Weighted clusters for the spin-1/2 Heisenberg model in a field on a bond-depleted body-centred cubic lattice, J = (0.8, 1), h = 3.5

Spins 1/2 sit on an infinite body-centred cubic lattice with 1/4 of its bonds removed. Its 3D cell has two sites (A1, A2), and A2(0,0,1) is A2 shifted by (0,0,1) cells. Each cell's six bonds form two symmetry classes:
class 1, J₁ = 0.8: A1–A2, A1–A2(0,0,1), A1–A2(−1,−1,0), A1–A2(−1,−1,1) (making sheets)
class 2, J₂ = 1: A1–A1(1,0,0), A2–A2(0,1,0) (making chains)
H = Σ J Sᵢ·Sⱼ − h Σ Sᶻᵢ counts each bond once, with h = 3.5 and ħ = 1. Bound the ground-state energy per site, e.

Bounds are rounded outwards (lower ones down, upper ones up), and a tiny safety margin can shift even round values. Unless stated otherwise, gaps and percentages come from the printed numbers.

Let c₁, c₂ be the means of ⟨S·S⟩ over each class and m that of ⟨Sᶻ⟩ over the sites. Then e = 1.6 c₁ + c₂ − 3.5 m. Let each bond take the field (35/52)|J| from each end. One bond splits by its total Sᶻ, with levels −0.6, 0.2, −22/65, 48/65 in class 1; −0.75, 0.25, −11/26, 12/13 in class 2. Term by term, e ≥ −2 × 0.6 − 0.75 = −1.9500.

Any state bounds e from above. These repeat a unit along the given cell vectors, perhaps with commuting or disjoint gates on top, so that interval arithmetic can evaluate them on the infinite lattice.
optimized unit | repeated by | e ≤
four unentangled spins | (1,1,0) (1,−1,0) (0,0,1) | −1.2389
four spins with 12 commuting gates exp(−iθSᶻSᶻ), one a bond, in local axes | (1,1,0) (1,−1,0) (0,0,1) | −1.2743
one 16-site cluster | (2,2,0) (1,−1,1) (1,−1,−1) | −1.2594
one 16-site cluster joined by four 4-site gates | (2,2,0) (1,−1,1) (1,−1,−1) | −1.2726

For Anderson's cluster bound, spread one cell's total couplings, 3.2 for c₁, 2 for c₂ and −7 for m, over the matching terms in a cluster, to make an operator W. Averaged over its symmetry copies, ⟨W⟩ = 2e in the ground state, so e ≥ λ/2 for its lowest eigenvalue λ. The weights can be tuned, and other terms added with weights that cancel over equivalent places, since neither changes that average. These are six of 47 clusters tried with tuned weights, each the best trade-off of bound and simplicity in its size range, except V, picked as a weaker contrast:
I, A1 with four of its six neighbours: A1, A1(−1,0,0), A1(1,0,0), A2(−1,−1,0), A2
II, A1 with its six neighbours: A1, A1(1,0,0), A1(−1,0,0), A2, A2(0,0,1), A2(−1,−1,0), A2(−1,−1,1)
III, A1 with its six neighbours and two further sites: A1, A1(1,0,0), A1(−1,0,0), A1(2,0,0), A1(−2,0,0), A2, A2(0,0,1), A2(−1,−1,0), A2(−1,−1,1)
IV, A1 with its six neighbours and four further sites: A1, A1(−1,0,0), A1(1,0,0), A2(−1,−1,0), A2(−1,−1,1), A2, A2(0,0,1), A1(−1,−1,0), A1(1,1,0), A2(−1,0,0), A2(0,−1,0)
V, a hexagon with six of its 20 neighbours: A1, A2, A2(0,1,0), A1(0,1,0), A2(−1,0,0), A1(−1,0,0), A1(1,1,0), A2(−1,−1,0), A1(0,1,−1), A2(−1,0,1), A1(0,0,−1), A2(0,0,1)
VI, A1 with its six neighbours and six further sites: A1, A1(1,0,0), A1(−1,0,0), A2, A2(0,0,1), A2(−1,−1,0), A2(−1,−1,1), A1(1,1,0), A1(−1,−1,0), A2(−1,0,0), A2(0,−1,0), A2(−1,0,1), A2(0,−1,1)

The table has certified lower bounds on e, with the number of free weights in brackets. The gap is from a row's best bound to the best trial state's energy, relative to that energy's magnitude, 1.2743.
cluster | sites | bonds by class | equal weights | tuned weights | added pair terms | added three-site terms | gap | seconds
I | 5 | 2+2 | −2.0463 | −1.4431 (2) | none free | none free | 13% | 0.2
II | 7 | 4+2 | −2.1197 | −1.3621 (2) | none free | none free | 6.9% | 0.6
III | 9 | 4+4 | −1.9477 | −1.3587 (4) | −1.3533 (8) | −1.3530 (16) | 6.2% | 1
IV | 11 | 10+4 | −1.5221 | −1.3454 (10) | −1.3335 (38) | −1.3318 (170) | 4.5% | 23
V | 12 | 14+4 | −1.5026 | −1.3642 (5) | −1.3475 (19) | −1.3447 (80) | 5.5% | 14
VI | 13 | 12+6 | −1.4282 | −1.3389 (7) | −1.3267 (25) | not run | 4.1% | 7
On VI, tuned weights close 58% of the gap from −1.4282 and added pair terms 7.9%. The 11 sites of IV beat the 12 of V by 0.0129.

Number the sites of IV from 1 to 11. Each row's terms share its weight evenly.
for | terms | equal weight | mean in a ground state of that W | tuned weight
c₁ | 1–4, 1–6 | 0.64 | −0.316 | 1.43
c₁ | 1–5, 1–7 | 0.64 | −0.233 | 1.1
c₁ | 2–10, 3–11 | 0.64 | −0.010 | 0.27
c₁ | 4–8, 6–9 | 0.64 | −0.029 | 0.26
c₁ | 5–8, 7–9 | 0.64 | 0.163 | 0.14
c₂ | 1–2, 1–3 | 1 | −0.337 | 1.59
c₂ | 4–10, 6–11 | 1 | −0.209 | 0.41
m | 1 | −7/11 | −0.169 | −3.04
m | 2, 3 | −14/11 | 0.402 | −1.19
m | 4, 6 | −14/11 | 0.239 | −1.36
m | 5, 7 | −14/11 | 0.462 | −0.71
m | 8, 9 | −14/11 | 0.441 | −0.25
m | 10, 11 | −14/11 | 0.290 | −0.45
Equal weights let m be −0.169 on site 1 but 0.462 on the equivalent site 5. Tuning gives these two terms the weights −3.0 and −0.36, and both means become 0.278 in a mixture of the tuned W's lowest states. For total Sᶻ = 3/2, 5/2, 7/2, 9/2, 11/2, W's lowest levels are −2.6362, −2.6905, −2.6909, −2.6250, −2.2000, and no other sector goes below the least of them. With these rounded weights, interval Cholesky factorization proves W ≥ −2.6910, so e ≥ −1.3455. The table's −1.3454 comes from a separate certificate, with the weights tuned to seven decimals.

That optimum still tells apart operators that the lattice makes equivalent. Added terms equalize the sets (a), (b) and (c) in turn, each the best of up to four tried, using seven of the 28 further free weights.
set | added terms | mean just before its turn | weight
(a) | SˣSˣ + SʸSʸ on 1–10, 1–11 | 0.148 | −0.66
(a) | SˣSˣ + SʸSʸ on 2–4, 3–6 | 0.186 | 0.37
(a) | SˣSˣ + SʸSʸ on 2–5, 3–7 | 0.184 | 0.29
(b) | SˣSˣ + SʸSʸ on 1–8, 1–9 | 0.137 | −0.38
(b) | SˣSˣ + SʸSʸ on 4–6 | 0.168 | 0.17
(b) | SˣSˣ + SʸSʸ on 5–7 | 0.177 | 0.21
(c) | Sᶻ₂Sᶻ₆, Sᶻ₃Sᶻ₄ | 0.061 | −0.09
(c) | Sᶻ₂Sᶻ₇, Sᶻ₃Sᶻ₅ | 0.058 | −0.14
(c) | Sᶻ₈Sᶻ₁₀, Sᶻ₉Sᶻ₁₁ | 0.068 | 0.1
(c) | Sᶻ₈Sᶻ₁₁, Sᶻ₉Sᶻ₁₀ | 0.070 | 0.13
The 13 earlier weights are now 1.49, 1.42, 0.17, 0.08, 0.04, 1.78, 0.22, −3.8, −0.98, −0.9, −0.63, −0.21, −0.48. With this rounding, W ≥ −2.6706, so e ≥ −1.3353, a gain of 0.0102. With unrounded weights, the three steps bring 62%, 32% and 6% of the gain. The table's −1.3335 comes from a separate certificate, with all 38 free weights tuned to seven decimals.

The best lower bound is the table's entry for VI with added pair terms, whose certificate isn't printed. So −1.3267 ≤ e ≤ −1.2743, which is 0.0354 to 0.0878 below the unentangled state's −1.2389. Diagonalizing 16 sites with periods (2,2,0) (1,−1,1) (1,−1,−1) gives an uncertified −1.3072.
uncertified mean | optimum of cluster VI | best trial state | difference × coefficient in e
c₁ | −0.1383 | −0.0787 | 0.0954
c₂ | −0.1510 | −0.0858 | 0.0652
m | 0.2727 | 0.3036 | −0.1082
The last column adds up to 0.0524, which is cluster VI's gap.

Retuning cluster IV, without added terms, at other values of h gives these bounds, beside its uncertified means:
h | e ≥ | c₁ | c₂ | m
0.5 | −0.8786 | −0.31 | −0.36 | 0.04
1.5 | −0.9547 | −0.28 | −0.32 | 0.12
2.5 | −1.1101 | −0.22 | −0.26 | 0.20
4.5 | −1.6664 | 0.01 | 0.01 | 0.38
5.5 | −2.1001 | 0.25 | 0.25 | 0.50
7.5 | −3.1001 | 0.25 | 0.25 | 0.50
Used as a trial state at another h, the original ground state has energy e + (−m)(h − 3.5), which can't be below that row's bound. Since e ≤ −1.2743, h = 4.5 gives m ≤ (−1.6664 + 1.2743)/(−1) ≤ 0.393 and h = 2.5 gives m ≥ (−1.1101 + 1.2743)/1 ≥ 0.164.